The lowest P° level of four bosons on a centre of charge 18: Temple's bound with correlated Gaussians

Four identical spinless bosons of unit mass and charge −1 move around a fixed charge Z = 18. In the continuum and in atomic units, H = Σᵢ(pᵢ²/2 − 18/rᵢ) + Σᵢ<ⱼ 1/rᵢⱼ. The sector P° has L = 1 and odd parity, with multiplets at E₁ ≤ E₂ ≤ …. Enclose E₁.

Bounds and ranges are rounded outwards (lower ends down, upper ends up), with c, η and U − E₁ rounded up, and ρ − U down. The tables' gaps and shares come from the printed numbers.

Without repulsion P° begins with 1s³2p at −526.5; 1s³3p at −504. With hydrogenic orbitals of charge ζ, the repulsion in 1s³2p P° is, in Slater integrals, 3F⁰(1s,1s) + 3F⁰(1s,2p) + G¹(1s,2p) = (15/8 + 59/81 + 112/2187)ζ ≤ 2.6547ζ. So E₁ ≤ (13/8)(ζ² − 36ζ) + 2.6547ζ, or −479.799 at ζ = 17.18. Temple's inequality needs a proved ρ ≤ E₂ above the trial energy U, and −504 falls 24 short of this one. Bazley's inequality 1/r₁₂ ≥ P(P r₁₂ P)⁻¹P gives solvable Hamiltonians below H, where P projects on pairs from a set of hydrogenic and compact Slater-type orbitals. All omitted orbitals of each l are lowered to the first of them (marked ≥) and feel no repulsion, so the lowest state that uses one is infinitely degenerate, and caps every bound.
orbitals | states | cap (core + omitted orbitals) | E₁ ≥ | E₂ ≥
no repulsion | – | – | −526.5 | −504
1s, 2p–3p | 8 | S + ≥4p at −471.31 | −490.72 | −474.52
1s, 2p–3p + 5 compact | 296 | S + ≥4p at −464.37 | −482.88 | −467.36
1s, 2p–4p + 9 compact | 1998 | S + ≥5p at −460.32 | −482.03 | −466.60
1s, 2p–4p + 25 compact | 49356 | S + ≥5p at −459.95 | −481.36 | −466.02
We take ρ = −466.02.

Let ψ be a normalized sum of Gaussians exp(−Σ aᵢⱼ rᵢ·rⱼ) times one component of a vector u, with u linear in the rᵢ, projected on P°. Put U = ⟨H⟩, R = (H − U)ψ and σ = ‖R‖. No spectrum lies between E₁ and ρ, so ⟨(H − E₁)(H − ρ)⟩ ≥ 0, which is Temple's E₁ ≥ U − σ²/(ρ − U). Gaussians lack cusps, so it can pay to discount R at high momenta. Inserting a weight 1/(H + c) > 0 replaces σ² by (ρ + c)⟨R,(H + c)⁻¹R⟩. Split H into kinetic and potential energy, T + V. In this sector H ≥ −481.36, so a dilation gives 0.85T + V ≥ −481.36/0.85. Hence H + c ≥ 0.15(T + 40) for c = 573 ≥ 0.15 × 40 + 481.36/0.85. As (ρ + c)/0.15 ≤ 714, the weighted bound is E₁ ≥ U − 714η/(ρ − U), for any η ≥ ⟨R,(T + 40)⁻¹R⟩. In ball arithmetic, with gaps relative to a binding energy of about 27.8:
Gaussians | U | ρ − U | σ² | Temple | η | weighted | its gap | seconds
1 | −446.04 | not positive | 90900 | no bound | 31.4 | no bound | – | 0.08
8 | −480.08 | 14.0 | 26800 | −2395 | 0.618 | −511.6 | 113% | 0.8
30 | −480.809 | 14.7 | 8640 | −1069 | 0.0306 | −482.30 | 5.4% | 4.1
80 | −480.8392 | 14.8 | 2490 | −650 | 0.00180 | −480.9261 | 0.31% | 18
200 | −480.840914 | 14.8 | 600 | −521.4 | 9.27×10⁻⁵ | −480.84539 | 0.016% | 110
450 | −480.840968 | 14.8 | 167 | −492.2 | 3.65×10⁻⁵ | −480.84273 | 0.0063% | 410

To get η, use 1/(T + 40) ≤ 2.61 Σ t·exp(−tT) over t = 0.01, 0.001, …. For three of the bases, here is ⟨R,exp(−tT)R⟩ with its rounded share of the sum. At all smaller t it's replaced by σ².
t | eight Gaussians | 80 Gaussians | 450 Gaussians
0.01 | 2.22 (9.4%) | 0.00201 (2.9%) | 2.39×10⁻⁵ (1.7%)
0.001 | 66.7 (28%) | 0.144 (21%) | 0.00400 (29%)
10⁻⁴ | 874 (37%) | 2.36 (34%) | 0.0581 (42%)
10⁻⁵ | 4260 (18%) | 15.3 (22%) | 0.260 (19%)
10⁻⁶ | 14700 (6.2%) | 73.6 (11%) | 0.799 (5.7%)
10⁻⁷ | – | 326 (4.7%) | 2.42 (1.7%)
10⁻⁸ | – | – | 8.02 (0.57%)
the rest | 26800 (1.3%) | 2490 (4.0%) | 167 (1.3%)

The last bound loses 714 × 3.65×10⁻⁵/14.8 = 0.00176, where Temple's loses 167/14.8 = 11.3. Down the ladder the residual's effective kinetic energy σ²/η runs 2900, 43000, 280000, 1.4×10⁶, 6.5×10⁶, 4.6×10⁶, against ⟨T⟩ ≈ 481. The earlier U lie 1.1, 1.2, 1.0, 0.98 and 0.58 times their η above the last U, whereas the bound has to allow for an error of 48.2η. The weighted bound first beats the comparison's −481.36 at 80 Gaussians. With ρ = −504 there would be no bound. Choosing the share of T and c afresh, the last gap would be 0.013% with ρ = −474.52, 0.0069% with ρ = −467.36, 0.0066% with ρ = −466.60 and 0.0062% if ρ reached −465.46, a separate upper bound on E₂.

Thus −480.84273 ≤ E₁ ≤ −480.840968, with the lower bound from the weighted column at 450 Gaussians. The P° continuum starts at the lowest S level of three bosons, which a separate calculation puts in [−453.0545, −453.0544]. So E₁ is bound by 27.7864 to 27.7884. By Eckart, at most (U − E₁)/(ρ − E₁) ≤ 0.00177/14.8 ≤ 1.2×10⁻⁴ of ψ's weight is in other levels. Uncertified, ψ has ⟨rᵢ⟩ = 0.1497, ⟨rᵢⱼ⟩ = 0.2362, ⟨1/rᵢ⟩ = 13.962 and ⟨1/rᵢⱼ⟩ = 7.259, so ⟨V⟩ = −72 × 13.962 + 6 × 7.259 ≈ −961.7.

The same method at other charges:
Z | ρ without repulsion | ρ with Bazley's | Gaussians | U | η | weighted
4 | −24.8889 | −17.4359 | 450 | −17.4237862 | 3.70×10⁻⁶ | no bound
6 | −56 | −44.157 | 450 | −44.6517020 | 5.39×10⁻⁶ | −44.652357
10 | −155.56 | −134.99 | 450 | −138.061455 | 1.16×10⁻⁵ | −138.062306